Using the spin of an open shell in a 2-RDM bound: 6 electrons in 6 orbitals of LiN at 1.90 Å

LiN, with its nuclei 1.90 Å apart along z. We keep 6 electrons in 6 localized ROHF/cc-pVTZ orbitals of the triplet, and freeze the other 4. Filled in the mean field: 1 = σ(Li–N), 2 = sp(N). Half filled: 3 = px(N), 4 = py(N). Empty: 5 = py(Li), 6 = σ*(Li–N).

H = Σ h_pq E_pq + ½ Σ (pq|rs)(E_pq E_rs − δ_qr E_ps), where E_pq = a_p†a_q + b_p†b_q, and a and b annihilate up and down electrons. Our bounds are for this finite model, defined by these rounded integrals, with h_pq = h_qp, (pq|rs) = (qp|rs) = (rs|pq) and all others zero. All energies are in millihartree.
h11 = −3484, h22 = −3184, h33 = −3083, h44 = −3083, h55 = −1166, h66 = −1564, h12 = −288, h16 = 489, h26 = −26, h45 = 369
(11|11) = 710, (11|22) = 508, (11|33) = 591, (11|44) = 591, (11|55) = 233, (11|66) = 339, (22|22) = 698, (22|33) = 568, (22|44) = 568, (22|55) = 201, (22|66) = 284, (33|33) = 624, (33|44) = 563, (33|55) = 211, (33|66) = 308, (44|44) = 624, (44|55) = 219, (44|66) = 308, (55|55) = 213, (55|66) = 198, (66|66) = 239
(12|12) = 36, (13|13) = 97, (14|14) = 97, (15|15) = 6, (16|16) = 53, (23|23) = 56, (24|24) = 56, (25|25) = 6, (26|26) = 9, (34|34) = 31, (35|35) = 2, (36|36) = 15, (45|45) = 25, (46|46) = 15, (56|56) = 27
(11|12) = −24, (11|16) = −126, (11|45) = −76, (22|12) = 65, (22|16) = −85, (22|26) = 14, (22|45) = −87, (33|12) = 36, (33|16) = −103, (33|26) = 2, (33|45) = −79, (44|12) = 36, (44|16) = −103, (44|26) = 2, (44|45) = −91, (55|12) = −8, (55|16) = −1, (55|26) = −12, (66|12) = −8, (66|16) = −26, (66|26) = −5, (66|45) = −18
(12|16) = −2, (12|26) = 2, (12|45) = −14, (13|23) = 42, (13|36) = −14, (14|15) = −14, (14|24) = 42, (14|25) = −16, (14|46) = −14, (14|56) = 24, (15|24) = −10, (15|25) = 1, (15|46) = 8, (15|56) = 4, (16|26) = −8, (16|45) = 29, (23|36) = −6, (24|25) = −15, (24|46) = −6, (24|56) = 7, (25|56) = −8, (26|45) = −3, (34|35) = −6, (46|56) = 7

How cheaply can we narrow the window on the energy E of the lowest triplet, and how much comes from its spin alone? The variational 2-RDM (two-electron reduced density matrix) lower bound, or bootstrap, is a semidefinite program. Its unknowns are the one- and two-body moments (expectation values), and it minimizes ⟨H⟩ under conditions that the true state meets. The moments that it finds, the minimizer, need not be those of any state. They can be taken real, and averaged over spin rotations and the changes of orbitals' signs that leave H unchanged. For an open shell, averaging over rotations makes the program smaller but the bound weaker. We start with the sum rules ⟨N⟩ = 6, ⟨E_pq N⟩ = 6⟨E_pq⟩ and ⟨S²⟩ = 2, and with ⟨O†O⟩ ≥ 0 for every O that removes two electrons (the P condition), adds two (Q) or moves one (G). Our plan from the start is to take the state with Sz = S in place of the average over rotations. In the first step we compare that with some cheap conditions, and then we set a target for the gap. At each later step we try further conditions, going on to larger ones, up to a limit, if none gains much. We shortlist them by their results, and from that list keep the cheapest that meets the target, or else the cheapest that gains at least half as much as the best.

For orbital 1, say, α1 = a1†a1, β1 = b1†b1, α1′ = 1 − α1, n1 = E11, m1 = 2 − n1, q1 = n1 − 1, S1 is its spin, and z1 and s1 project on zero and single occupation. A configuration lists the number of electrons in each orbital. The upper bound comes from a trial state, here the lowest triplet eigenvector, at −11278.251. Its main configurations, with their weights rounded down, are 221100 99.1%, 121101 0.23%, 021102 0.16%, 121011 0.15%, 111102 0.06%, 221010 0.06%. Numbers are computed in floating point unless they are called proved. Proved bounds are rounded outwards. Unproved energies and gains can be off by 1 in their last digit, as we round them so that they add up. Working uses the printed numbers, an expectation value given without working uses the unrounded moments, and a 0 may be a small number rounded.

Step 1. P, Q and G give −11281.208, which leaves a gap of 2.957. We show a few of the moments, rounded, in units of 10⁻⁴. We mostly pick ones that differ a lot from the trial state's, or that a test below depends on.
moment | meaning | trial state | minimizer
m2 | holes in sp(N) | 25 | 148
q4 | excess electrons in py(N) | −17 | 82
z1 | σ(Li–N) empty | 18 | 40
m1n6 | holes in σ(Li–N) times electrons in σ*(Li–N) | 120 | 197
S1·S3 | spin correlation of σ(Li–N) and px(N) | 5 | 26
E31² | a pair from σ(Li–N) to px(N) | 0 | −25
E61E54 | electrons from σ(Li–N) to σ*(Li–N) and from py(N) to py(Li) | −529 | −843
Against the trial state, the minimizer changes the terms of H that move no electrons by +6.70. Among the others, it saves most on moving two electrons from σ(Li–N) and py(N) to py(Li) and σ*(Li–N) (−1.78), then an electron from σ(Li–N) to sp(N) (−1.64), then an electron from σ(Li–N) to σ*(Li–N) (−1.47).

To find the numbered tests, we scan thousands of simple inequalities at the minimizer, and pick a few that it breaks, favouring short ones with a large estimated gain.

Erdahl's T1 condition is ⟨O†O + OO†⟩ ≥ 0 for any sum O of products of three annihilators. The three-body terms cancel.
(1) This tests the amplitude for moving an electron from σ(Li–N) to σ*(Li–N) with the T1 operators u = a1b3a6, v = b1a3a6 and w = a1b1a3, writing (u,v) for ⟨u†v + vu†⟩.
(u,u) = ⟨α1β3α6 + α1′β3′α6′⟩ = ⟨¼ m1 + ¼ n6 − ¼ m1q3 − ¼ m1n6 + ¼ q3n6 − ⅓ S1·S3 + ⅓ S1·S6 − ⅓ S3·S6⟩ = ¼(141) + ¼(134) − ¼(4) − ¼(197) + ¼(−5) − ⅓(26) + ⅓(−26) − ⅓(−2) ≈ 0.6
(v,v) = ⟨β1α3α6 + β1′α3′α6′⟩ = ⟨¼ m1 + ¼ n6 − ¼ m1q3 − ¼ m1n6 + ¼ q3n6 − ⅓ S1·S3 − ⅓ S1·S6 + ⅓ S3·S6⟩ = ¼(141) + ¼(134) − ¼(4) − ¼(197) + ¼(−5) − ⅓(26) − ⅓(−26) + ⅓(−2) ≈ 16.6
(w,w) = ⟨α1β1α3 + α1′β1′α3′⟩ = ⟨½ − ½ m1 + ½ q3 + z1 − ½ m1q3⟩ = 5000 − ½(141) + ½(−5) + 40 − ½(4) = 4965
(u,v) = ⟨−a1†b3†b1a3⟩ = ⟨⅔ S1·S3⟩ = ⅔(26) ≈ 17.3
(u,w) = ⟨a6†b3†b1a3⟩ = ⟨⅙ E61 + ⅙ E61q3 + ⅓ E31E63⟩ = ⅙(344) + ⅙(−13) + ⅓(420) ≈ 195
(v,w) = ⟨−a6†a1β1′ + a6†a1α3⟩ = ⟨⅙ E61 − ½ E61m1 + ⅙ E61q3 − ⅙ E31E63⟩ = ⅙(344) − ½(−29) + ⅙(−13) − ⅙(420) ≈ −0.3
For O = 20u − 10v − w, (O,O) = 400(0.6) + 100(16.6) + 4965 − 400(17.3) − 40(195) + 20(−0.3) = −7861, which is impossible. The trial state gives 4789.

(2) The spin of px(N) can couple to σ(Li–N) only while that holds one electron, and S1·S3 is −¾ in a singlet and ¼ in a triplet. So S1·S3 ≤ ¼ s1.
⟨¼ s1 − S1·S3⟩ = ¼(60) − 26 = −11, which is impossible. The trial state gives 7.1. Mixing in 11/18.1 ≈ 61% of the trial state would repair it, so alone it can close at most that much of the gap.

(3) An orbital that is empty or doubly occupied acts as a spin ½ (Anderson's pseudospin), which adding a pair flips. W = ¼[(n1 − 1)(n3 − 1) − (E13² + E31²)] is a product of the pseudospins of σ(Li–N) and px(N). It is ¼ or −¾ if neither is singly occupied, and otherwise 0. So W ≤ ¼(1 − s3).
⟨¼(1 − s3) − W⟩ = ⟨¼ − ¼ q3 − ¼ s3 + ¼ m1q3 + ½ E31²⟩ = 2500 − ¼(−5) − ¼(9980) + ¼(4) + ½(−25) = −5.25, which is impossible. The trial state gives 0.

T2 is like T1, but for products of a creator followed by two annihilators. T2′ extends T2 by letting each of its two squares add its own single annihilators, on any of the same orbitals, to O. Braces limit O to some orbitals. Three sets in braces give the orbitals for each of O's three factors. Doublet or quartet limits O to that spin. We can ask that a few orbitals have a positive reduced density matrix, with only the electron numbers and spins that the other orbitals can complete. Its higher moments are new unknowns, shared with any other condition on those orbitals.
A condition's cost is its number of Lagrange multipliers: one for an equation or inequality, and r(r + 1)/2 for each spin block with r rows, which makes 2034 for P, Q and G. Its least eigenvalue is that of its matrix at the current minimizer, in the moments' units, with a row for each distinct product of operators. Its gain is the rise in the bound when we add it and solve again. A density matrix has a row for each allowed state. Higher moments are chosen to make the least eigenvalue as large as possible, even where kept conditions share them.
Instead of averaging over rotations, we can take the member |ψ⟩ of the multiplet with Sz = S. Its up and down moments are then separate unknowns, the sum rules say that N↑ − 4, N↓ − 2 and S₊ = Σ a_p†b_p annihilate it, and each block has one change in Sz instead of one spin.
To search for good orbitals for a type of condition, we estimate the gains of many choices, solve with up to three of the most promising, and list the best. Other candidates may just take the orbitals of a numbered test. In all we solve with 13 conditions, and list 10.
condition | cost | least eigenvalue | gain
(3) alone | 1 | – | 0.036
(2) alone | 1 | – | 0.088
density matrix of {1,3} | 15 | −5.3 | 0.099
(3) for every choice of orbitals | 30 | – | 0.041
(1) for every choice of orbitals | 120 | – | 0.181
quartet T1 | 210 | −12 | 0.178
doublet T1 on {1,6}{1,2,6}{2,3,4,6} | 300 | −41 | 0.727
T1 on {1,2,4,5,6} | 875 | −26 | 1.231
T2′ on {1,2,6}†{3,4}{1,2,6} | 1252 | −44 | 1.078
P, Q and G for Sz = S | 5772 | – | 2.543
Taking Sz = S gains most in this table, but we put a low cap on the others' cost. Adding all of T1 instead would gain 1.822 at a cost of 2695. As planned, we take Sz = S from now on, and the gap falls to 0.414. We set a target of 0.03.

Step 2. The unit is now 10⁻⁵.
moment | meaning | trial state | minimizer
m2 | holes in sp(N) | 254 | 450
s4 | py(N) singly occupied | 99673 | 99580
α2 − β2 | spin density of sp(N) | −13 | 109
α4 − β4 | spin density of py(N) | 99575 | 99466
E41E52 | electrons from σ(Li–N) to py(N) and from sp(N) to py(Li) | 2589 | 3326

(4) The spin of px(N) can couple to py(N) only while that holds one electron. So S3·S4 ≤ ¼ s4.
⟨¼ s4 − S3·S4⟩ = ¼(99580) − 24913 = −18, which is impossible. The trial state gives 0.1.

Spin-resolved P, Q and G count only the part of O|ψ⟩ whose spin equals its Sz = M ≥ 0. With O′ = [S₊, O] and O″ = [S₊, O′], its squared norm is ⟨O†O⟩ − ⟨O′†O′⟩/(2M + 2) + ⟨O″†O″⟩/(2(2M + 2)(2M + 3)).
(5) O = 3 b1†b6† + b2†b6† leads to M = 0, and has O′ = 3 b1†a6† + b2†a6† + 3 a1†b6† + a2†b6† and O″ = 6 a1†a6† + 2 a2†a6†.
⟨O†O⟩ = ⟨9 β1′ + β2′ − 9 β1′β6 − β2′β6 − 6 b2†b1 + 6 b2†b1β6⟩ = 1008
⟨O′†O′⟩ = ⟨9 α1′ + 9 β1′ + α2′ + β2′ − 9 β1′α6 − 9 α1′β6 − 18 a1†b6†b1a6 − β2′α6 − α2′β6 − 2 a2†b6†b2a6 − 6 a2†a1 − 6 b2†b1 − 6 a6†b2†b6a1 + 6 b2†b1α6 + 6 a2†a1β6 − 6 a2†b6†b1a6⟩ = 2518
⟨O″†O″⟩ = ⟨36 α1′ + 4 α2′ − 36 α1′α6 − 4 α2′α6 − 24 a2†a1 + 24 a2†a1α6⟩ = 1453
So the part with that spin has a squared norm proportional to 12⟨O†O⟩ − 6⟨O′†O′⟩ + ⟨O″†O″⟩ = 12(1008) − 6(2518) + 1453 = −1559, which is impossible. The trial state gives 3654.

We solve with 14 conditions, and list 9.
condition | cost | least eigenvalue | gain
(4) for every choice of orbitals | 30 | – | 0.003
T2 on {1,2} | 116 | −20 | 0.002
density matrix of {1,2,6} | 205 | – | 0.193
T2′ on {1,2} | 216 | −22 | 0.002
T2 on {1,2}†{2,6}{1,2,6} | 548 | −53 | 0.068
T1 on {1,2,5,6} | 620 | −66 | 0.082
spin-resolved P | 906 | −40 | 0.013
spin-resolved Q | 906 | −57 | 0.089
spin-resolved G | 3960 | −77 | 0.174
We keep the density matrix of {1,2,6}, and the gap falls to 0.221.

Step 3.
moment | meaning | trial state | minimizer
m2 | holes in sp(N) | 254 | 377
m2q3 | holes in sp(N) times excess electrons in px(N) | 0 | 39
α2 − β2 | spin density of sp(N) | −13 | 60
α4 − β4 | spin density of py(N) | 99575 | 99524
E41E52 | electrons from σ(Li–N) to py(N) and from sp(N) to py(Li) | 2589 | 3190

(6) X = α3 + β3 − α2′ takes integer values, so X(X − 1) ≥ 0.
⟨½X(X − 1)⟩ = ⟨α2′ − α2′α3 − α2′β3 + α3β3⟩ = 158 − 139 − 41 + 11 = −11, which is impossible. The trial state gives 0.

(7) O = 3 b1†b6† + 2 b2†b6† leads to M = 0, and has O′ = 3 b1†a6† + 2 b2†a6† + 3 a1†b6† + 2 a2†b6† and O″ = 6 a1†a6† + 4 a2†a6†.
⟨O†O⟩ = ⟨9 β1′ + 4 β2′ − 9 β1′β6 − 4 β2′β6 − 12 b2†b1 + 12 b2†b1β6⟩ = 1497
⟨O′†O′⟩ = ⟨9 α1′ + 9 β1′ + 4 α2′ + 4 β2′ − 9 β1′α6 − 9 α1′β6 − 18 a1†b6†b1a6 − 4 β2′α6 − 4 α2′β6 − 8 a2†b6†b2a6 − 12 a2†a1 − 12 b2†b1 − 12 a6†b2†b6a1 + 12 b2†b1α6 + 12 a2†a1β6 − 12 a2†b6†b1a6⟩ = 3655
⟨O″†O″⟩ = ⟨36 α1′ + 16 α2′ − 36 α1′α6 − 16 α2′α6 − 48 a2†a1 + 48 a2†a1α6⟩ = 1458
So the part with that spin has a squared norm proportional to 12⟨O†O⟩ − 6⟨O′†O′⟩ + ⟨O″†O″⟩ = 12(1497) − 6(3655) + 1458 = −2508, which is impossible. The trial state gives 4918. So alone it can close at most 2508/7426 ≈ 34% of the gap.

We solve with 15 conditions, and list 10.
condition | cost | least eigenvalue | gain
(7) alone | 1 | – | 0.006
density matrix of {2,3} | 26 | – | 0.002
T2 on {3,4} | 116 | −9.2 | 0.001
density matrix of {1,2,3} | 205 | – | 0.027
T2′ on {3,4} | 216 | −16 | 0.003
T1 on {2,4,5,6} | 620 | −29 | 0.015
T2 on {1,2,3,6}†{3}{1,2,3} | 884 | −45 | 0.027
spin-resolved P | 906 | −21 | 0.018
spin-resolved Q | 906 | −32 | 0.051
spin-resolved G | 3960 | −70 | 0.105
The last addition has raised the gain of spin-resolved P from 0.013 to 0.018. We keep spin-resolved G, and the gap falls to 0.116.

Step 4.
moment | meaning | trial state | minimizer
m2 | holes in sp(N) | 254 | 341
α2 − β2 | spin density of sp(N) | −13 | 38
α4 − β4 | spin density of py(N) | 99575 | 99532
E43² | a pair from px(N) to py(N) | 0 | −27
E41E52 | electrons from σ(Li–N) to py(N) and from sp(N) to py(Li) | 2589 | 3190
Against the trial state, the minimizer changes the terms of H that move no electrons by +0.301. Among the others, it saves most on moving two electrons from σ(Li–N) and sp(N) to py(N) and py(Li) (−0.153), then an electron from σ(Li–N) to sp(N) (−0.088), then two electrons from σ(Li–N) and py(N) to py(Li) and σ*(Li–N) (−0.052).

(8) W = ¼[(n3 − 1)(n4 − 1) − (E34² + E43²)] is a product of the pseudospins of px(N) and py(N). It is ¼ or −¾ if neither is singly occupied, and otherwise 0. So W ≤ ¼(1 − s3).
⟨¼(1 − s3) − W⟩ = ⟨¼ α4 + ¼ β4 + ½ α3β3 − ¼ α3α4 − ¼ β3α4 − ¼ α3β4 − ¼ β3β4 + a4†b4†b3a3⟩ = ¼(99699) + ¼(167) + ½(10) − ¼(99652) − ¼(46) − ¼(146) − ¼(23) + (−14) = −9.25, which is impossible. The trial state gives 0.

(9) This tests the amplitude for moving a pair from px(N) to py(N) with the T2′ operators u = a4†a3b3, v = α3′b4, w = β3b4 and x = a5†a3b3.
(u,u) = ⟨α3β3α4′ + α3′β3′α4⟩ = ⟨α4 + α3β3 − α3α4 − β3α4⟩ = 99699 + 10 − 99652 − 46 = 11
(v,v) = ⟨α3′β4 + α3′β4′⟩ = ⟨1 − α3⟩ = 100000 − 99953 = 47
(w,w) = ⟨β3β4 + β3β4′⟩ = ⟨β3⟩ = 56
(x,x) = ⟨α3β3α5′ + α3′β3′α5⟩ = ⟨α5 + α3β3 − α3α5 − β3α5⟩ = 323 + 10 − 322 − 13 = −2, which is already impossible
(u,v) = ⟨a4†b4†b3a3⟩ = −14
(u,w) = ⟨−a4†b4†b3a3⟩ = 14
(u,x) = ⟨a5†a4 − a5†a4α3 − a5†a4β3⟩ = 2339 − 2342 − (−6) = 3
(v,w) = ⟨β3 − α3β3⟩ = 56 − 10 = 46
(v,x) = ⟨a5†b4†b3a3⟩ = 1
(w,x) = ⟨−a5†b4†b3a3⟩ = −1
For O = 4u + 3v − 3w − 2x, (O,O) = 16(11) + 9(47) + 9(56) + 4(−2) + 24(−14) − 24(14) − 16(3) − 18(46) − 12(1) + 12(−1) = −477, which is impossible. The trial state gives 0.

We solve with 25 conditions, and list 12. From a long list like this one we also drop some at random, but never the best of all.
condition | cost | least eigenvalue | gain
(8) alone | 1 | – | 0.002
(9) with any coefficients | 10 | −12 | 0.002
(8) for every choice of orbitals | 30 | – | 0.002
density matrix of {3,4,5} | 205 | – | 0.007
T2′ on {3,4} | 216 | −9.7 | 0.002
spin-resolved P | 906 | −15 | 0.004
spin-resolved Q | 906 | −8.2 | 0.007
T2 on {3,4,5} | 1422 | −7.3 | 0.001
T2 on {1,4,5,6}†{4,5}{4,6} | 1796 | −11 | 0.001
T1 on {1,2,4,5,6} | 2660 | −18 | 0.065
T2 on {1,4,5}†{4,5}{1,2,4,6} | 4884 | −13 | 0.005
T2 on {1,2,4}†{5,6}{1,2,4,6} | 4884 | −11 | 0.001
We keep T1 on {1,2,4,5,6}, and the gap falls to 0.051.

Step 5.
moment | meaning | trial state | minimizer
m2 | holes in sp(N) | 254 | 321
α2 − β2 | spin density of sp(N) | −13 | 33
α4 − β4 | spin density of py(N) | 99575 | 99540
E43² | a pair from px(N) to py(N) | 0 | −25
E41E52 | electrons from σ(Li–N) to py(N) and from sp(N) to py(Li) | 2589 | 3049

(10) This tests the amplitude for moving a pair from px(N) to py(N) with the T2′ operators u = b4†a3b3, v = α3′a4, w = β3a4 and x = α3′a5.
(u,u) = ⟨α3β3β4′ + α3′β3′β4⟩ = ⟨β4 + α3β3 − α3β4 − β3β4⟩ = 160 + 12 − 141 − 18 = 13
(v,v) = ⟨α3′α4 + α3′α4′⟩ = ⟨1 − α3⟩ = 100000 − 99951 = 49
(w,w) = ⟨β3α4 + β3α4′⟩ = ⟨β3⟩ = 60
(x,x) = ⟨α3′α5 + α3′α5′⟩ = ⟨1 − α3⟩ = 100000 − 99951 = 49
(u,v) = ⟨−a4†b4†b3a3⟩ = 12
(u,w) = ⟨a4†b4†b3a3⟩ = −12
(u,x) = ⟨−a5†b4†b3a3⟩ = −5
(v,w) = ⟨β3 − α3β3⟩ = 60 − 12 = 48
(v,x) = 0
(w,x) = 0
For O = 6u − 6v + 5w + x, (O,O) = 36(13) + 36(49) + 25(60) + 49 − 72(12) + 60(−12) + 12(−5) − 60(48) − 12(0) + 10(0) = −743, which is impossible. The trial state gives 93.

We solve with 13 conditions, and list 10.
condition | cost | least eigenvalue | gain
density matrix of {3,4,5} | 205 | – | 0.006
T2′ on {3,4} | 216 | −6.6 | 0.001
density matrices of {1,3,4}, {2,3,4}, {3,4,5} and {3,4,6} | 820 | – | 0.007
spin-resolved Q | 906 | −3.8 | 0.003
spin-resolved P | 906 | −4.3 | 0.003
T2 on {1,2,6}†{2,3}{1,3,6} | 2592 | −10 | 0.008
T1 on {1,2,3,4,5} | 2660 | −7.5 | 0.003
all of T1 | 8610 | −13 | 0.010
T2 on {1,2,3,4,5,6}†{3}{1,2,3,4,5,6} | 10242 | −15 | 0.017
T2 on {1,2,4,5,6}†{3,6}{1,2,3,4} | 13470 | −12 | 0.012
We keep all of T1, and the gap falls to 0.041.

Step 6.
moment | meaning | trial state | minimizer
m2 | holes in sp(N) | 254 | 313
m1m2 | holes in σ(Li–N) times holes in sp(N) | 104 | 160
α2 − β2 | spin density of sp(N) | −13 | 31
α4 − β4 | spin density of py(N) | 99575 | 99541
E41E52 | electrons from σ(Li–N) to py(N) and from sp(N) to py(Li) | 2589 | 3040

We solve with 8 conditions, and list 6.
condition | cost | least eigenvalue | gain
density matrix of {3,4,5} | 205 | – | 0.000
spin-resolved Q | 906 | −1.2 | 0.002
spin-resolved P | 906 | −2.5 | 0.001
T2′ on {3,4,5} | 1896 | −0.79 | 0.000
T2 on {1,2,3,4,5,6}†{3}{1,2,3,4,5,6} | 10242 | −8.8 | 0.011
T2 on {1,2,4,5,6}†{1,2,4,5}{1,2,4,5} | 13140 | −4.8 | 0.005
The last addition has cut the gain of the density matrix of {3,4,5} from 0.006 to 0.000. We keep T2 on {1,2,3,4,5,6}†{3}{1,2,3,4,5,6}, and the gap falls to 0.030.

That meets the target, to these digits. All three spin-resolved conditions, in place of our additions, would leave 0.219. Leaving out each addition in turn would lose 0.011, 0.007, 0.000, 0.004 and 0.011. For comparison, P, Q and G for Sz = S would leave 0.081 with all of T1 at a cost of 8610, or 0.000 with all of T2′ at a cost of 109632.

For the conditions that we kept, the Lagrange multipliers write H as a constant plus terms with nonnegative expectation values (a sum-of-squares certificate, too long to print). Rounding them and the trial state, checking in exact arithmetic and rounding the result outwards proves −11278.281 ≤ E ≤ −11278.251.
Evaluating the certificate in the trial state shows where the remaining gap is, rounded so as to add up: 0.001 in P, 0.003 in Q, 0.001 in G, 0.003 in the density matrix of {1,2,6}, 0.012 in spin-resolved G, 0.001 in T1 on {1,2,4,5,6}, 0.006 in all of T1 and 0.003 in T2 on {1,2,3,4,5,6}†{3}{1,2,3,4,5,6}.